The Hartree–Fock weight in BeCl⁺, from energy moments

BeCl⁺ has a bond of 1.73 Å, with z pointing from Be to Cl. Ĥ is the Coulomb Hamiltonian of 8 electrons (12 more are frozen) in 8 orbitals: 5σ² 6σ² 2π⁴ of Hartree–Fock (RHF) in cc-pVTZ, and the 4 virtual combinations closest to the ANO-RCC-MB space. Its rounded integrals define a finite-basis problem, not the continuum one. Energies are in mEh, with totals counted from E(RHF) = −473.876 Eh. The Fock levels are 5σ −1324 (81% on Cl), 6σ −788 (88% on Cl), 2π −704 (90% on Cl), 7σ −292 (98% on Be), 3π −140 (90% on Be) and 8σ 140 (71% on Be). Percentages are uncertified weights of orbitals on atoms and, below, of vectors in excitations i → a of the RHF determinant (only the largest are listed).

ψ is the lowest of 492 ¹A₁ states (in C₂v), with energy E₀. Bound w = |⟨Φ|ψ⟩|², for the RHF determinant Φ, from its Lanczos coefficients a_k (diagonal) and b_k, which encode its energy moments, and a sharp floor under the second level. Bounds are rounded outwards. Widths are taken from the printed bounds; other table entries, intermediate steps and diagnostics use unrounded values.

As exceptions, (V/D)², the share of the variance and the share of the slack come from the printed numbers.

The second ¹A₁ level (88% 6σ → 7σ), rounded down, is β = 208. A verified Cholesky factorization of Ĥ − β plus a rank-one term proves that only ψ lies below it (this step needs the whole matrix, and is not timed below). So w is Φ's whole weight below 208. These are the heaviest excitations in ψ, each with the norm V and mean energy D of its part of ĤΦ, and the first-order weight (V/D)² (all uncertified):
excitation | coupling V | energy D | (V/D)² | weight in ψ
2π² → 3π² | 83 | 986 | 0.0071 | 0.0092
6σ 2π → 3π 8σ | 77 | 1149 | 0.0045 | 0.0048
2π → 3π | 0 | – | 0 | 0.0039
6σ 2π → 7σ 3π | 44 | 950 | 0.0021 | 0.0035
5σ 2π → 3π 8σ | 64 | 1740 | 0.0014 | 0.0017

Their V² make up 68% of the variance, b₁² = 166.96². With a₁ = 0, Cantelli's inequality gives w ≥ 208²/(208² + 166.96²) ≈ 0.608. Next, a₂ = 1420.33, so the Ritz values are 710.165 ∓ √(710.165² + 166.96²) = −19.36 and 1439.69. As E₀ is below the first, averaging (Ĥ − 1439.69)² in Φ gives w ≤ (166.96² + 1439.69²)/1459.05² ≈ 0.987 (Gauss). For the other side, the pivots of the Lanczos matrix minus β start from d₁ = −208, with d₂ = 1420.33 − 208 + 166.96²/208 = 1346.3. Closing the chain with a* = β + b₂²/d₂ = 208 + 673.01²/1346.3 = 544.4 makes β an eigenvalue, with the levels −40.6, 208 and 1797.4 (Gauss–Radau) and the lowest eigenvector (1, −0.2431, 0.2797). No spectrum with these moments has less weight below β (Chebyshev–Markov–Stieltjes), so w ≥ 1/(1 + 0.2431² + 0.2797²) ≈ 0.879.

Repeating this for 10 steps (2 ms to find a_k and b_k), the lowest levels also enclose E₀ (Lehmann, Ritz). The last column uses the uncertified w = 0.97137:
k | a_k | b_k | d_k | a* | E₀ ≥ | E₀ ≤ | w ≥ | w ≤ | width/(1 − w)
1 | 0 | 167 | −208 | 74 | −134.1 | 0 | 0.608 | 1 | 14
2 | 1420 | 673 | 1346 | 544 | −40.6 | −19.3 | 0.879 | 0.987 | 3.8
3 | 2155 | 1155 | 1611 | 1036 | −29.0 | −22.5 | 0.939 | 0.981 | 1.5
4 | 3112 | 1695 | 2077 | 1592 | −26.1 | −23.5 | 0.958 | 0.978 | 0.70
5 | 3681 | 2114 | 2089 | 2347 | −25.3 | −23.9 | 0.964 | 0.976 | 0.42
6 | 4767 | 2483 | 2421 | 2754 | −24.93 | −24.21 | 0.9670 | 0.9740 | 0.24
7 | 5790 | 2965 | 3036 | 3105 | −24.76 | −24.35 | 0.9685 | 0.9730 | 0.16
8 | 6185 | 2846 | 3080 | 2837 | −24.67 | −24.43 | 0.9695 | 0.9723 | 0.098
9 | 5481 | 2209 | 2644 | 2054 | −24.60 | −24.48 | 0.9702 | 0.9718 | 0.056
10 | 5102 | 2078 | 3049 | 1625 | −24.555 | −24.506 | 0.97082 | 0.97153 | 0.025

At k = 3, 77% of the slack is in the lower bound, whose spectrum puts 0.048 at 208. The true second level has 0.00029, and the heaviest excited levels have 0.0099 at 323 (82% 2π → 3π), 0.0038 at 771 (68% 2π² → 3π²) and 0.0020 at 969 (55% 6σ² → 3π²), uncertified. Lowering β to 92 or 22 would leave w ≥ 0.850 or 0.504. Knowing E₀ = −24.52 would give Eckart's w ≥ 208/232.52 ≈ 0.894, and Gordon's w ≤ 1/(1 + (24.52/166.96)²) ≈ 0.979, and then [0.958, 0.975] at k = 2, [0.9673, 0.9730] at k = 3 and [0.9695, 0.9721] at k = 4.

Varying Be–Cl, with new orbitals each time:
Be–Cl | b₁ | a₂ | b₂ | β | w ≥ (Cantelli) | w at k = 2 | w later | heaviest excitation
1.50 Å | 169 | 1556 | 707 | 250 | 0.687 | [0.911, 0.989] | [0.9759, 0.9793] at k = 6 | 1.1% 2π² → 3π²
1.73 Å | 167 | 1420 | 673 | 208 | 0.608 | [0.879, 0.987] | [0.9685, 0.9730] at k = 7 | 0.92% 2π² → 3π²
2.00 Å | 162 | 1210 | 625 | 153 | 0.470 | [0.804, 0.983] | [0.9557, 0.9601] at k = 9 | 0.83% 6σ 2π → 3π 8σ
2.30 Å | 157 | 968 | 576 | 102 | 0.296 | [0.655, 0.976] | [0.9306, 0.9338] at k = 12 | 1.1% 6σ 2π → 7σ 3π
2.80 Å | 158 | 671 | 527 | 56 | 0.111 | [0.373, 0.953] | [0.8337, 0.8381] at k = 14 | 9.2% 6σ² → 7σ²

So w falls at each step from 1.50 Å to 2.80 Å.